Anisotropic chiral Rabi model with a Kerr term: lowest level of a sector

A doublet (σz = ±1, σ₊ = σ₋† = |↑⟩⟨↓|) couples to untruncated oscillators a and b. In units of a's quantum,
H = a†a + b†b + 1.5σz + 0.02a†²a² + 0.2(aσ₊ + a†σ₋) + 0.4(b†σ₊ + bσ₋).
Enclose the lowest energy E among the states that H connects to |0,0,↑⟩ (no quanta in a, none in b).

Bounds are rounded outwards (lower ones down, upper ones up). Gaps, misses and percentage errors come from the printed numbers.

bσ₋ annihilates |0,0,↑⟩, and a†σ₋ and b†σ₊ alternately generate |0,0,↑⟩, |1,0,↓⟩, |1,1,↑⟩, |2,1,↓⟩, |2,2,↑⟩, …. In this chain d(n) = ⟨n|H|n⟩ and β(n) = ⟨n−1|H|n⟩², counting sites from 0.
|j,j,↑⟩: d(2j) = j + j + 1.5 + 0.02j(j−1) = 0.02j² + 1.98j + 1.5, β(2j) = 0.16j.
|j+1,j,↓⟩: d(2j+1) = (j+1) + j − 1.5 + 0.02j(j+1) = 0.02j² + 2.02j − 0.5, β(2j+1) = 0.04(j+1).
Thus d = 1.5, −0.5, 3.5, 1.54, 5.54, 3.62, 7.62, 5.74, … and β = 0, 0.04, 0.16, 0.08, 0.32, 0.12, 0.48, 0.16, ….

For any weight q > 0, a link can lower the energy by at most qψ(n)² + (β/q)ψ(n−1)², by a completed square. So H ≥ diag R, with R(n) = d(n) − q(n) − β(n+1)/q(n+1) and q(0) = 0. The weights q(2j) = 2j and q(2j+1) = 0.02(j+1) give
R(2j) = 0.02j² + 1.98j + 1.5 − 2j − 2 = 0.02j² − 0.02j − 0.5,
R(2j+1) = 0.02j² + 2.02j − 0.5 − 0.02(j+1) − 0.08 = 0.02j² + 2j − 0.6.
So R = −0.5, −0.6, −0.5, 1.42, −0.46, … and E ≥ R(1) = −0.6.

Now keep sites 0 to 3 exact. For the tail, q(2j) = 2j and q(2j+1) = j+1 give
R(2j) = 0.02j² + 1.98j + 1.5 − 2j − 0.04 = 0.02j² − 0.02j + 1.46,
R(2j+1) = 0.02j² + 2.02j − 0.5 − (j+1) − 0.08 = 0.02j² + 1.02j − 1.58.
Beyond site 3, R(n) ≥ R(5) = 0.54 ≥ x = −0.5594, so there the pivots of H − x, eliminated inwards by p(n) = d(n) − x − β(n+1)/p(n+1), are at least q(n). From q(4) = 4, rounding down:
p(3): 2.0994 − 0.32/4 → 2.0194
p(2): 4.0594 − 0.08/2.0194 → 4.0197
p(1): 0.0594 − 0.16/4.0197 → 0.0195
p(0): 2.0594 − 0.04/0.0195 → 0.0081
All are positive, so E ≥ −0.5594. The state ψ = (5, −50, 5, −1) has Σψ² = 2551 and Σdψ² = 37.5 − 1250 + 87.5 + 1.54 = −1123.46, and the links subtract 2(250√0.04 + 250√0.16 + 5√0.08) ≥ 302.82, so ⟨H⟩ ≤ (−1123.46 − 302.82)/2551 ≤ −0.5591.

The coupling lowers the level by S = d(1) − E ≈ 0.0592. Each row is a separate certificate, whose pivots keep more digits than the worked ones.
last site kept | lower (pivots) | upper (chain cut there) | gap/S | time
1 | −0.600 | −0.519 | 1.4 | 3 ms
2 | −0.55924 | −0.55884 | 0.0068 | 3 ms
3 | −0.559230 | −0.559214 | 2.7e-4 | 3 ms
4 | −0.559224480 | −0.559224415 | 1.1e-6 | 3 ms

The bound −0.6 misses by 69% of S, of which 5.6% is ⟨R⟩ − R(1) and 94.4% the dropped squares. Uncertified, ⟨a†a⟩ ≈ 0.991, ⟨b†b⟩ ≈ 0.00990 and ⟨σz⟩ ≈ −0.962.

Second-order perturbation theory about site 1 gives −0.5 − 0.04/2 − 0.16/4 ≈ −0.56000, which is too low by 1.3% of S.

With the couplings scaled by λ, new round weights, and the miss and S taken from each row's upper bound:
λ | bound from the least R | E | its miss/S
0.25 | −0.50625 | [−0.50375, −0.50374] | 67%
0.5 | −0.5250 | [−0.5150, −0.5149] | 68%
1.5 | −0.7300 | [−0.6313, −0.6312] | 75%
2 | −0.900 | [−0.729, −0.728] | 75%
3 | −1.370 | [−0.992, −0.991] | 77%